Young-diagram inequalities for the SU(5) bond-alternating diamond chain

For each n ∈ ℤ, the sites aₙ, bₙ and cₙ have five states (colours), P swaps two sites, and

H = Σₙ [4 [P(aₙ, bₙ) + P(aₙ, cₙ)] + 8 [P(bₙ, aₙ₊₁) + P(cₙ, aₙ₊₁)] + P(bₙ, cₙ)].

Bound the ground-state energy per cell, e, in exact rationals.

Bounds and percentage ranges are rounded outwards (lower ends down, upper ends up), but values after ≈ are rounded to the nearest. The gap and percentages come from the printed bounds.

Averaged over n, let x = ⟨P(aₙ, bₙ) + P(aₙ, cₙ)⟩/2, y = ⟨P(bₙ, aₙ₊₁) + P(cₙ, aₙ₊₁)⟩/2 and z = ⟨P(bₙ, cₙ)⟩, so that e = 8x + 16y + z. A block here is two groups of sites, with one coupling inside each and one between them. The sum P(A) of all swaps in a group equals Σ(column − row) over the boxes of its Young diagram, which has at most five rows and is written by row lengths. The swaps across are P(A; B) = P(A ∪ B) − P(A) − P(B), and α⊗β → γ gives the diagrams of A, B and A ∪ B. A block's lowest level, averaged over its images under the lattice's symmetries, is a linear inequality on the means, and a linear program combines these.

Single bonds give x ≥ −1, y ≥ −1 and z ≥ −1, so e ≥ −8 − 16 − 1 = −25. Such blocks of three, four, five or six gain nothing in x, y and z alone.

Bring in the uncoupled p = ⟨P(aₙ, aₙ₊₁)⟩, which must cancel in the end:
- 2P(a₁, a₂; b₁) − P(a₁, a₂) is least for [11]⊗[1] → [111], at 2(−3 + 1) − (−1) = −3, tied with [2]⊗[1] → [21], so 2x + 2y − p ≥ −3.
- P(a₁, b₁, c₁, b₂, c₂; a₂) is least for [2111]⊗[1] → [21111], at −9 + 5 = −4, so 2x + 2y + p ≥ −4.
Then e = 2(2x + 2y − p) + 2(2x + 2y + p) + 8y + z ≥ −6 − 8 − 8 − 1 = −23. An optimal point is x = −3/4, y = −1, z = −1, p = −1/2.

Bring in the uncoupled q = ⟨P(bₙ, cₙ₊₁) + P(cₙ, bₙ₊₁)⟩/2 and r = ⟨P(bₙ, bₙ₊₁) + P(cₙ, cₙ₊₁)⟩/2, which must cancel in the end:
- 3P(b₁, c₁, b₂; a₂) − P(b₁, c₁, b₂) is least for [111]⊗[1] → [1111], at 3(−6 + 3) − (−3) = −6, tied with [21]⊗[1] → [211] and [3]⊗[1] → [31], so 3x + 6y − z − q − r ≥ −6.
- 2P(c₁, b₂; a₂) − P(c₁, b₂) is least for [11]⊗[1] → [111], at 2(−3 + 1) − (−1) = −3, tied with [2]⊗[1] → [21], so 2x + 2y − q ≥ −3.
- 2P(b₁, b₂; a₂) − P(b₁, b₂) is least for [11]⊗[1] → [111], at 2(−3 + 1) − (−1) = −3, tied with [2]⊗[1] → [21], so 2x + 2y − r ≥ −3.
- P(c₁, a₂, b₂, c₂; b₁, a₃) − P(b₁, a₃) is least for [1111]⊗[2] → [21111], at (−9 + 6 − 1) − 1 = −5, tied with [211]⊗[11] → [21111], [211]⊗[2] → [2211] and [22]⊗[2] → [222], so 3y + z + p + q + r ≥ −5.
Then e = (8/7)(3x + 6y − z − q − r) + (32/21)(2x + 2y − p) + (8/21)(2x + 2y − q) + (8/21)(2x + 2y − r) + (32/21)(3y + z + p + q + r) + (13/21)z ≥ −48/7 − 32/7 − 8/7 − 8/7 − 160/21 − 13/21 = −461/21 ≈ −21.9524. An optimal point is x = −17/21, y = −19/21, z = −1, p = −3/7, q = −3/7, r = −3/7.

All two-group blocks of up to six among seven consecutive sites (ordered a₁, b₁, c₁, a₂, …), with 11 unknowns, give e ≥ −285/13 ≈ −21.9231 from 6 inequalities, a separate certificate that is not printed. The uncoupled p, q and r were picked with hindsight, by trying subsets of the means in this program's certificate.

From above, take products of antisymmetrized blocks. A swap is −1 inside one, and between blocks its mean is the chance of equal colours. Periods of 1, 2, 3 and 4 cells were searched.
- Single sites, repeated every cell: give colour 1 to a₁, colour 2 to b₁ and colour 3 to c₁. Then x = 0, y = 0 and z = 0, so e ≤ 0.
- Pairs, repeated every two cells: antisymmetrize c₁a₂ in colours {1, 2} and c₂a₃ in colours {3, 4}; give colour 5 to b₁, b₂. Then x = 0, y = (−2×1 + 2×0)/4 = −1/2 and z = 0, so e ≤ −8.
- Up to five sites, repeated every three cells: antisymmetrize b₁c₁a₂b₂ in colours {1, 2, 3, 4} and c₂a₃b₃c₃a₄ in a singlet. Then x = (3×1/5 − 3×1)/6 = −2/5, y = (−5×1 + 1/5)/6 = −4/5 and z = (−2×1 + 1/5)/3 = −3/5, so e ≤ −83/5 = −16.6.

Numerically, weighted clusters of 7 sites certify e ≥ −21.122 (0.2 s for the best cluster tried), and a matrix-product state of bond dimension 32 certifies e ≤ −19.162 (41 s). The gap between the rational bounds −285/13 (from all two-group blocks) and −83/5 is 5.32, about 22% of the best upper bound's depth below the infinite-temperature energy of 5. By the numerical bounds, the rational lower bound's own error is 15 to 52% of that gap.

The matrix-product state has x = −0.454, y = −0.908, z = −0.996, p = −0.155, q = −0.070 and r = −0.069 (uncertified).